Three lower bounds compared for a quadratic-plus-quartic potential in two dimensions

(a) A particle in two dimensions has H = −∇² + V with V = r⁴/5 + r² (ħ²/2m = 1). E₀ is its lowest energy with angular momentum ℓ = 1. Bound E₀ by a solvable potential, by a factorization and by Temple's inequality.
(b) As in (a), with ℓ = 3.

Bounds are rounded outwards (lower ones down, upper ones up), and energy variances are rounded up. Gaps, percentages and ratios of misses come from the rounded numbers as printed.

(a) Writing ψ = re^(iθ)f(r) makes f a radial function in 4 dimensions, with ∇²f = f″ + 3f′/r and weight r³.

The harmonic potential V₀ = 25r²/16 has levels eₙ = (5/4)(4n + 4). Since
  V − V₀ + 2/5 = r⁴/5 − 9r²/16 + 2/5 = (1/5)(r² − 45/32)² + 23/5120 ≥ 0
min–max gives E₀ ≥ 5 − 2/5 = 23/5.

For real W(r), integrating ‖f′ + Wf‖² by parts gives H = A†A + U, with A = d/dr + W and U = V + div W − W², where div W = W′ + 3W/r (it is enough to treat f that vanish near r = 0). As A†A ≥ 0, E₀ ≥ inf U, and a number lies under U if the difference can be written with no negative term. With W = br² + ar, U = (1/5 − b²)r⁴ − 2abr³ + (1 − a²)r² + 5br + 4a, and inf U is largest near a = 1.18 and b = 0.104. For W = 3r²/32 + 19r/16,
  div W = 15r/32 + 19/4 and W² = 9r⁴/1024 + 57r³/256 + 361r²/256
  U = 979r⁴/5120 − 57r³/256 − 105r²/256 + 15r/32 + 19/4
  U − 85/18 = (r − 4/3)²(979r²/5120 + 1103r/3840 + 179/11520) + (1/2880)(r − 2/3)² ≥ 0
so E₀ ≥ 85/18 > 4.722.

Let E₁ be the next level in this sector. The harmonic potential V₀ = 9r²/4 has levels eₙ = (3/2)(4n + 4). Since
  V − V₀ + 2 = r⁴/5 − 5r²/4 + 2 = (1/5)(r² − 25/8)² + 3/64 ≥ 0
min–max gives E₁ ≥ 12 − 2 = 10. If E₁ ≥ ρ, then (H − E₀)(H − ρ) ≥ 0, so a state of mean energy η < ρ and variance σ² gives Temple's bounds η − σ²/(ρ − η) ≤ E₀ ≤ η.

For f = φ = e^(−2r²/3), (H − 16/3)f = (r⁴/5 − 7r²/9)φ. Averaging over the normalized φ², ⟨rⁿ⁺²⟩/⟨rⁿ⟩ = 3(n + 4)/8, so ⟨r²⟩ = 3/2, ⟨r⁴⟩ = 27/8, ⟨r⁶⟩ = 81/8 and ⟨r⁸⟩ = 1215/32. Then
  (f, (H − 16/3)f) = ⟨r⁴/5 − 7r²/9⟩ = 27/40 − 7/6 = −59/120
  ‖(H − 16/3)f‖² = ⟨r⁸/25 − 14r⁶/45 + 49r⁴/81⟩ = 243/160 − 63/20 + 49/24 = 197/480
so η = 16/3 − 59/120 = 581/120 and σ² = 197/480 − (59/120)² < 0.169. Thus E₀ ≥ 581/120 − 0.169/(10 − 581/120) > 4.808.

So 4.808 ≤ E₀ ≤ 4.842, a gap of 0.70% of the height above the bottom of the well. Numerically (uncertified) E₀ ≈ 4.8287. On the same scale the lower bounds 4.600, 4.722 and 4.808 miss it by 4.7%, 2.2% and 0.43%, and the upper by 0.28%. Here Temple's inequality comes 0.1067/0.0207 ≈ 5.2 times closer than the factorization.

(b) Writing ψ = r³e^(3iθ)f(r) makes f a radial function in 8 dimensions, with ∇²f = f″ + 7f′/r and weight r⁷.

The harmonic potential V₀ = 9r²/4 has levels eₙ = (3/2)(4n + 8). Since
  V − V₀ + 125/64 = r⁴/5 − 5r²/4 + 125/64 = (1/5)(r² − 25/8)² ≥ 0
min–max gives E₀ ≥ 12 − 125/64 = 643/64.

For real W(r), integrating ‖f′ + Wf‖² by parts gives H = A†A + U, with A = d/dr + W and U = V + div W − W², where div W = W′ + 7W/r (it is enough to treat f that vanish near r = 0). With W = br² + ar, U = (1/5 − b²)r⁴ − 2abr³ + (1 − a²)r² + 9br + 8a, and inf U is largest near a = 1.28 and b = 0.117. For W = r²/10 + 13r/10,
  div W = 9r/10 + 52/5 and W² = r⁴/100 + 13r³/50 + 169r²/100
  U = 19r⁴/100 − 13r³/50 − 69r²/100 + 9r/10 + 52/5
  U − 307/30 = r(r − 17/10)²(19r/100 + 193/500) + (733/10000)(r − 3/2)² + 109r/25000 + 209/120000 ≥ 0
so E₀ ≥ 307/30 > 10.233.

The harmonic potential V₀ = 9r²/4 has levels eₙ = (3/2)(4n + 8). Since
  V − V₀ + 2 = r⁴/5 − 5r²/4 + 2 = (1/5)(r² − 25/8)² + 3/64 ≥ 0
min–max gives E₁ ≥ 18 − 2 = 16.

For f = φ = e^(−3r²/4), (H − 12)f = (r⁴/5 − 5r²/4)φ. Averaging over the normalized φ², ⟨rⁿ⁺²⟩/⟨rⁿ⟩ = (n + 8)/3, so ⟨r²⟩ = 8/3, ⟨r⁴⟩ = 80/9, ⟨r⁶⟩ = 320/9 and ⟨r⁸⟩ = 4480/27. Then
  (f, (H − 12)f) = ⟨r⁴/5 − 5r²/4⟩ = 16/9 − 10/3 = −14/9
  ‖(H − 12)f‖² = ⟨r⁸/25 − r⁶/2 + 25r⁴/16⟩ = 896/135 − 160/9 + 125/9 = 371/135
so η = 12 − 14/9 = 94/9 and σ² = 371/135 − (14/9)² = 133/405. Thus E₀ ≥ 94/9 − (133/405)/(16 − 94/9) = 7789/750 > 10.385.

So 10.385 ≤ E₀ ≤ 10.445, a gap of 0.58% of the height above the bottom of the well. Numerically (uncertified) E₀ ≈ 10.4221. On the same scale the lower bounds 10.046, 10.233 and 10.385 miss it by 3.6%, 1.8% and 0.36%, and the upper by 0.22%. Here Temple's inequality comes 0.1891/0.0371 ≈ 5.1 times closer than the factorization.